A one-dimensional cluster A₃BC with contact forces

The real line holds three bosons A of mass 2, one particle B of mass 1 and a fixed centre C. H = Σpᵢ²/2mᵢ + Σgᵢⱼδ(xᵢ − xⱼ) over ten pairs (ħ = 1), where g(AA) = 1, g(AB) = −2, g(AC) = −1 and g(BC) = 1. Is A₃BC stable, and where is the bottom E of its spectrum?

Decimal bounds, including those on the margin of stability, are rounded outwards (lower ones down, upper ones up). Percentages come from the printed bounds.

A pair of reduced mass μ has the cusp exp(−κ|x|), with κ = −μg: κ(AA) = −1 × 1 = −1, κ(AB) = 2 × 2/3 = 4/3, κ(AC) = 1 × 2 = 2 and κ(BC) = −1 × 1 = −1. So AB is bound at −½ × 4/3 × 2 = −4/3 and AC is bound at −½ × 2 × 1 = −1.

Share each particle's kinetic energy equally among its attractive pairs (two for A, three for B), which then have reduced masses μ(AB) = 12/7 and μ(AC) = 4. Dropping the AA and BC repulsion leaves E ≥ −Σμg²/2 = −114/7 ≥ −16.2858.

Barta: E is at least the least Hψ/ψ of any positive ψ. The product ψ of the ten cusps cancels every δ, and decays in each gap at the rate a = Σκ of the pairs spanning it. With vᵢ = −∂ᵢ ln ψ/mᵢ, the ten orderings up to reflection have
ordering | a | v | Hψ/ψ = −Σ½mv² | probability
AAABC | 4/3, 14/3, 10, 5 | −2/3, −5/3, −8/3, 5, 0 | −137/6 | 7/965
AAACB | 4/3, 14/3, 10, 3 | −2/3, −5/3, −8/3, 0, 3 | −89/6 | 7/579
AABAC | 4/3, 14/3, 7/3, 5 | −2/3, −5/3, 7/3, −4/3, 0 | −139/18 | 6/193
AABCA | 4/3, 14/3, 7/3, 4/3 | −2/3, −5/3, 7/3, 0, 2/3 | −115/18 | 45/386
AACAB | 4/3, 14/3, 5/3, 3 | −2/3, −5/3, 0, −2/3, 3 | −49/6 | 14/193
AACBA | 4/3, 14/3, 5/3, 4/3 | −2/3, −5/3, 0, 1/3, 2/3 | −67/18 | 63/386
ABAAC | 4/3, 5/3, 7/3, 5 | −2/3, −1/3, −1/3, −4/3, 0 | −43/18 | 84/965
ABACA | 4/3, 5/3, 7/3, 4/3 | −2/3, −1/3, −1/3, 0, 2/3 | −19/18 | 63/193
ACAAB | 4/3, 7/3, 5/3, 3 | −2/3, 0, 1/3, −2/3, 3 | −11/2 | 28/193
BAAAC | 3, 5/3, 7/3, 5 | −3, 2/3, −1/3, −4/3, 0 | −41/6 | 112/2895
The least value, in AAABC, proves E ≥ −137/6 ≥ −22.8334. The probabilities go as 1/Πa, and averaging gives E ≤ −7999/1930 ≤ −4.1445.

The v need not be a gradient. Squaring ∂ᵢ + mᵢvᵢ proves E ≥ −max Σ½mv² whenever the separation speeds of two neighbours, before and after their exchange, add up to at least −2g: −2 for AA, 4 for AB, 2 for AC and −2 for BC. The centre C keeps v = 0. The optimum rounds to this, with v reversed and negated in mirror images.
ordering | v | Σ½mv²
AAABC | 0.01, −0.26, −1.26, 2.85, 0 | 5.71655
AAACB | −0.06, −1.06, −2.06, 0, 0.85 | 5.73205
AABAC | −1.08, −2.08, −0.36, −0.47, 0 | 5.7785
AABCA | −0.3, −1.3, 1.8, 0, 1.53 | 5.7409
AACAB | −0.51, −1.51, 0, −0.06, 2.53 | 5.74425
AACBA | −0.87, −1.87, 0, −0.2, 1.21 | 5.7379
ABAAC | −1.94, −1.69, 0.59, −0.41, 0 | 5.70785
ABACA | −1.63, −1.03, −0.13, 0, 1.59 | 5.73235
ACAAB | −1.02, 0, 0.49, −0.51, 2.89 | 5.71665
BAAAC | −2.73, 1.02, 0.02, −0.98, 0 | 5.72765
In AABCA, for instance, AA has 2 × (−1) = −2, AB has 3.1 + 0.9 = 4 with ABACA, BC has −1.8 − 0.2 = −2 with AACBA and CA has 1.53 + 0.47 = 2 with AABAC. Hence E ≥ −5.7785.

For an upper bound, let the rate in a gap depend freely on the two groups that it separates: a = 2.1 for A–A₂BC, 2.8 for B–A₃C, 5.2 for C–A₃B, 4.9 for A₂–ABC, 2.7 for AB–A₂C, 3.4 for AC–A₂B and 8.7 for BC–A₃.
ordering | probability | v | Σ½mv² | contacts Σga
AAABC | 0.0185 | −1.05, −1.4, −1.9, 3.5, 0 | 12.80 | 2.1 + 4.9 − 17.4 + 5.2 = −5.2
AAACB | 0.0344 | −1.05, −1.4, −1.9, 0, 2.8 | 10.59 | 2.1 + 4.9 − 8.7 + 2.8 = 1.1
AABAC | 0.0474 | −1.05, −1.4, 1.5, −0.9, 0 | 4.998 | 2.1 − 9.8 − 6.8 − 5.2 = −19.7
AABCA | 0.1174 | −1.05, −1.4, 1.5, 0, 1.05 | 5.290 | 2.1 − 9.8 + 3.4 − 2.1 = −6.4
AACAB | 0.1109 | −1.05, −1.4, 0, −0.05, 2.8 | 6.985 | 2.1 − 4.9 − 2.7 − 5.6 = −11.1
AACBA | 0.1479 | −1.05, −1.4, 0, 0.6, 1.05 | 4.345 | 2.1 − 4.9 + 2.7 − 4.2 = −4.3
ABAAC | 0.0861 | −1.05, −0.6, −0.35, −0.9, 0 | 2.215 | −4.2 − 5.4 + 3.4 − 5.2 = −11.4
ABACA | 0.2131 | −1.05, −0.6, −0.35, 0, 1.05 | 2.508 | −4.2 − 5.4 − 3.4 − 2.1 = −15.1
ACAAB | 0.1598 | −1.05, 0, 0.35, −0.05, 2.8 | 5.148 | −2.1 − 3.4 + 2.7 − 5.6 = −8.4
BAAAC | 0.0645 | −2.8, 0.05, −0.35, −0.9, 0 | 4.855 | −5.6 + 2.7 + 3.4 − 5.2 = −4.7
The unrounded entries give E ≤ −4.7173, and sums of 3, 8 and 24 such functions, with identical particles told apart and then symmetrized, give −4.8319, −4.8966 and −4.9278 (4.2 s).

Against E ≤ −4.9278, relative gaps are 230% for shared kinetic energy, 363% for Barta and 16% for the unrounded v, whose bound is −5.7318 (30 ms). Dropping the AA repulsion lowers that to −8.477. Dropping the BC repulsion lowers that to −6.799. Uncertified, the optimum's multipliers (and the trial state) give probability 0.116 (0.194) to ABACA, 0.131 (0.155) to ACAAB and 0.097 (0.142) to AACBA, the trial state's three likeliest orderings, while ⟨δ⟩ is 0.45 (0.73) for AA, 1.47 (1.31) for AB, 1.49 (1.72) for AC and 0.49 (0.98) for BC.

The same bound on the fragments gives thresholds of at least −4.1150 for A + A₂BC, at least −3.7936 for C + A₃B, at least −3.6894 for AC + A₂B, at least −2.7223 for AB + A₂C, at least −2.1886 for A₂ + ABC, at least −1.5836 for B + A₃C and 0 for BC + A₃. So A₃BC is stable, by at least 0.8128, or about 16% of |E|.